A Delsarte–Yudin test of the vectors with 3 nonzero entries ±1 in 5 dimensions as a ground state of 1/r on S⁴

N = 80 classical particles lie on the unit sphere in ℝ⁵, and r is the chord between two. The energy E sums 1/r over all 3160 pairs, and E₀ is its minimum. The candidate is the vectors in ℝ⁵ with 3 entries ±1 and any others 0, normalized.

Bounds are rounded outwards (lower ones down, upper ones up). Unlike other decimals, differences from a bound (also as percentages) use its printed value.

A vector that shares j nonzero positions with a given one, i of them with the opposite sign, can be chosen in C(3, j) C(j, i) C(2, 3 − j) 2^(3 − j) ways, and the inner product is (j − 2i)/3.

With t = x·y = 1 − r²/2, a pair has f(t) = 1/(2 − 2t)^(1/2). The zonal polynomials of S⁴ are P₁ = t, P₂ = (5t² − 1)/4, P₃ = (7t³ − 3t)/4, P₄ = (21t⁴ − 14t² + 1)/8, P₅ = (33t⁵ − 30t³ + 5t)/8, P₆ = (429t⁶ − 495t⁴ + 135t² − 5)/64, P₇ = (715t⁷ − 1001t⁵ + 385t³ − 35t)/64, … Decimals are calculated from unrounded values, and then rounded.
t | partners n | f | P₂ | P₃ | P₄ | P₅
−1 | 1 | 0.5 | 1 | −1 | 1 | −1
−2/3 | 12 | 0.5477226 | 11/36 | −1/54 | −29/216 | 49/324
−1/3 | 15 | 0.6123724 | −1/9 | 5/27 | −1/27 | −7/81
0 | 24 | 0.7071068 | −1/4 | 0 | 1/8 | 0
1/3 | 15 | 0.8660254 | −1/9 | −5/27 | −1/27 | 7/81
2/3 | 12 | 1.224745 | 11/36 | 1/54 | −29/216 | −49/324
So E/N = ½ Σ n f = 30.45807. The candidate's structure factors S_k = 1 + Σ n P_k are S₁ = 0, S₂ = 0, S₃ = 0, S₄ = 2/3, S₅ = 0, S₆ = 11/36, S₇ = 0, S₈ = 18629/5832, so it's a 3-design. Any configuration's S_k are sums of squares, and for h = Σ c_k P_k,
2E/N = 80c₀ − h(1) + Σ n (f − h) + Σ_(k≥1) c_k S_k.
A bound needs h ≤ f and c₁, c₂, … ≥ 0.

In an ideal 7-design, the 79 partners would have Σt = −1, Σt² = 15, Σt³ = −1, Σt⁴ = 41/7, Σt⁵ = −1, Σt⁶ = 59/21, Σt⁷ = −1. Gauss quadrature puts them at the roots of 63t⁴ + 42t³ − 28t² − 14t + 1, that is at −0.8576, −0.4777, 0.0641, 0.6046, with weights 4.14, 22.42, 34.12, 18.32. Let h touch f nearby. The divided differences of f at −4/5, −4/5, −1/2, −1/2, 0, 0, 3/5, 3/5 start, order by order, with 0.5270463, 0.1464017, 0.07092744, 0.0387987, 0.03206228, 0.02783029, 0.05588961, 0.1189508.
Newton's products expand as
t + 4/5 = 4/5 + P₁
(t + 4/5)² = 21/25 + (8/5) P₁ + (4/5) P₂
(t + 4/5)²(t + 1/2) = 37/50 + (327/175) P₁ + (42/25) P₂ + (4/7) P₃
(t + 4/5)²(t + 1/2)² = 2603/3500 + (377/175) P₁ + (947/375) P₂ + (52/35) P₃ + (8/21) P₄
(t + 4/5)²(t + 1/2)²t = 377/875 + (3077/2100) P₁ + (832/375) P₂ + (3739/1925) P₃ + (104/105) P₄ + (8/33) P₅
(t + 4/5)²(t + 1/2)²t² = 3077/10500 + (559/525) P₁ + (2502/1375) P₂ + (3744/1925) P₃ + (3158/2275) P₄ + (104/165) P₅ + (64/429) P₆
(t + 4/5)²(t + 1/2)²t²(t − 3/5) = 1949/52500 + (20107/115500) P₁ + (8422/20625) P₂ + (79774/125125) P₃ + (24098/34125) P₄ + (466/825) P₅ + (128/429) P₆ + (64/715) P₇
So h = 0.789088 + 0.52245 P₁ + 0.4149089 P₂ + 0.3084012 P₃ + 0.2013609 P₄ + 0.1091633 P₅ + 0.04382899 P₆ + 0.01064734 P₇. The slack f − h = (t + 4/5)²(t + 1/2)²t²(t − 3/5)² f⁽⁸⁾(ξ)/40320 is nonnegative, like every derivative of f. Hence E₀/N ≥ (80c₀ − h(1))/2 ≈ (80 × 0.789088 − 2.399849)/2, and
30.3635 ≤ E₀/N ≤ 30.4581.

These bounds differ by 0.0946, which is 8.3% of the 1.14 saved over random positions. Of the slack, 0.8% comes from t = −1, 0.2% from t = −2/3, 0.4% from t = −1/3, 9.2% from t = 1/3, 11.3% from t = 2/3, 71.0% from S₄ and 7.1% from S₆. The candidate is not a ground state: numerical descent reaches a verified E/N ≤ 30.3741, which is below the candidate's E/N by 0.0840, or 89% of the gap. So 30.3635 ≤ E₀/N ≤ 30.3741.

Lower degrees give 27.7 (degree 1, contacts at −0.013), 29.0 (degree 2, contacts at −1, 0.179), 29.92 (degree 3, contacts at −0.463, 0.409), 30.17 (degree 4, contacts at −1, −0.289, 0.494), 30.32 (degree 5, contacts at −0.677, −0.061, 0.572) and 30.35 (degree 6).